The ground-state spin of Ni₁₀Cr₇ as a 17-site fragment of the kagome lattice

Sites 1, 2, 6, 9, 11, 16, 17 are Cr³⁺ (s = 3/2); sites 3, 4, 5, 7, 8, 10, 12, 13, 14, 15 are Ni²⁺ (s = 1). H = Σ J Sᵢ·Sⱼ over 24 bonds (model values, cm⁻¹):
J = 20 on 1–3, 2–3, 3–6, 5–6, 6–7, 7–9, 9–12, 10–11, 11–12, 11–14, 14–16, 14–17
J = 12 on 1–2, 6–9, 9–11, 16–17
J = −4 on 3–5, 4–7, 4–8, 7–8, 10–14, 12–13, 12–15, 13–15
Without diagonalizing, which total spin from 1/2 to 41/2 has the least energy E(S)? M is the total Sᶻ.

Bounds are rounded outwards (lower ones down, upper ones up). Differences and the percentage come from the printed bounds.

Lieb–Mattis fails on the loop 1–2–3–1, with its 3 antiferromagnetic bonds. A best collinear state turns 3, 4, 5, 7, 8, 10, 12, 13, 14, 15 down and frustrates 1–2, 6–9, 9–11, 16–17, for an energy −500 + 2×108 = −284 and |M| = 1/2. A matrix-product state certifies E(7/2) ≤ −434.98. Any sector with a lower bound above that is out.

Split H − 36M into solvable pieces, whose minima add up to a lower bound. S(A) sums the spins on the sites A, and a ⊗ b → c gives the sizes of two spins and of their sum. M′ is a piece's own M:
  −4 S₃·S₅ is least at 1 ⊗ 1 → 2: 4×(−1) = −4; likewise S₁₀·S₁₄
  −4 S₄·S₇ is least at 1 ⊗ 1 → 2: 4×(−1) = −4; likewise S₇·S₈, S₁₂·S₁₃ and S₁₂·S₁₅
  −4 S₄·S₈ − 36M′ is least at 1 ⊗ 1 → 2: 4×(−1) − 36×2 = −76; likewise S₁₃·S₁₅
  8 S₅·S₆ − 12M′ is least at 1 ⊗ 3/2 → 1/2: 8×(−2.5) − 12×(1/2) = −26; likewise S₁₀·S₁₁
  8 S₃·S(1,6) is least at 1 ⊗ 3 → 2: 8×(−4) = −32; likewise S₃·S(2,6), S₁₄·S(11,16) and S₁₄·S(11,17)
  4 S₆·S(3,5) is least at 3/2 ⊗ 2 → 1/2: 4×(−4.5) = −18; likewise S₁₁·S(10,14)
  8 S₆·S(5,7) − 12M′ is least at 3/2 ⊗ 2 → 1/2: 8×(−4.5) − 12×(1/2) = −42; likewise S₁₁·S(10,12)
  8 S₉·S(7,12) − 12M′ is least at 3/2 ⊗ 2 → 1/2: 8×(−4.5) − 12×(1/2) = −42
  6 S(1,2,3)² − 36M′ is least at spin 2: 6×6 − 36×2 = −36; likewise S(14,16,17)²
  6 S(6,7,9)² − 12M′ is least at spin 0: 6×0 − 12×0 = 0; likewise S(9,11,12)²
Bonds in several pieces get their full J: 12 + 8 = 20 on 1–3, 6–7, 7–9; 2×8 + 4 = 20 on 3–6, 5–6 (and bonds equivalent by symmetry). The pieces' fields total 36 on 1, 2, 3, 4, 8, 13…17; 2×12 = 24 on 5, 10; 3×12 = 36 on 6, 7, 9, 11, 12. The field missing on single spins costs at most 2×12×1 = 24. Subtract the squares' s(s+1) terms, 228. The sum is −2×4 − 4×4 − 2×76 − 2×26 − 4×32 − 2×18 − 2×42 − 42 − 2×36 − 24 − 228 = −842, so at M = S, E(S) ≥ −842 + 36S. That reaches −434.98 at S ≈ 11.31, and excludes S ≥ 23/2.

A moment bound minimizes ⟨H⟩ requiring only ⟨O†O⟩ ≥ 0 for spin polynomials O of a given degree (at degree 3, scalars and vectors on connected sites), and that S² acts as S(S+1) in the moments used. Optimality adds two facts about a sector's lowest state: ⟨[H, Sᵢ·Sⱼ×Sₖ]⟩ = 0, and ⟨[O, [H, O]]⟩ ≥ 0 for O = Σ c Sᵢ·Sⱼ. Certified bounds on E(S) (costs are for S = 7/2), with a dash where one wasn't run:
S | multiplets | degree 1 (44 moments, <0.1 s) ≥ | degree 2 (1935, 5 s) ≥ | + optimality (1935, 7 s) ≥ | + degree 3 (4652, 36 s) ≥ | trial ≤
1/2 | 5,800,390 | −593.21 | −441.34 | −440.21 | −436.30 | −432.36
3/2 | 1.1×10⁷ | −594.96 | −442.58 | −441.46 | −437.30 | −433.30
5/2 | 1.4×10⁷ | −596.03 | −443.48 | −442.35 | −438.08 | −434.19
7/2 | 1.5×10⁷ | −596.43 | −443.90 | −442.84 | −438.60 | −434.98
9/2 | 1.4×10⁷ | −596.43 | −442.85 | −441.71 | −437.31 | −433.24
11/2 | 1.2×10⁷ | −596.19 | −438.84 | −437.49 | −432.56 | –
13/2 | 9,342,999 | −593.61 | −431.31 | – | – | –
15/2 | 6,653,496 | −588.37 | −419.84 | – | – | –
17/2 | 4,341,233 | −580.48 | −404.23 | – | – | –
19/2 | 2,593,778 | −569.79 | −384.33 | – | – | –
21/2 | 1,415,633 | −556.13 | −359.92 | – | – | –
The spins not listed are already excluded.

Degree 1 removes none; degree 2 removes S = 13/2 to 21/2; optimality removes none; degree 3 removes S = 11/2. E(7/2) is enclosed to 3.62 cm⁻¹ (0.83% of 434.98). The bounds don't decide among S = 1/2 to 9/2. The trial energy for S = 5/2 is 0.79 cm⁻¹ above that for 7/2, and E(5/2) is enclosed to 3.89.

Uncertified mean ⟨Sᶻᵢ⟩ at M = S = 7/2 in the last relaxation (trial state in brackets): −0.13 (−0.11) on {1,2,16,17}, 0.15 (0.13) on {3,14}, 0.89 (0.93) on {4,8,13,15}, 0.15 (0.10) on {5,10}, −0.24 (−0.20) on {6,11}, 0.52 (0.52) on {7,12}, −0.73 (−0.89) on {9}. Over all sites they add up to M, apart from rounding.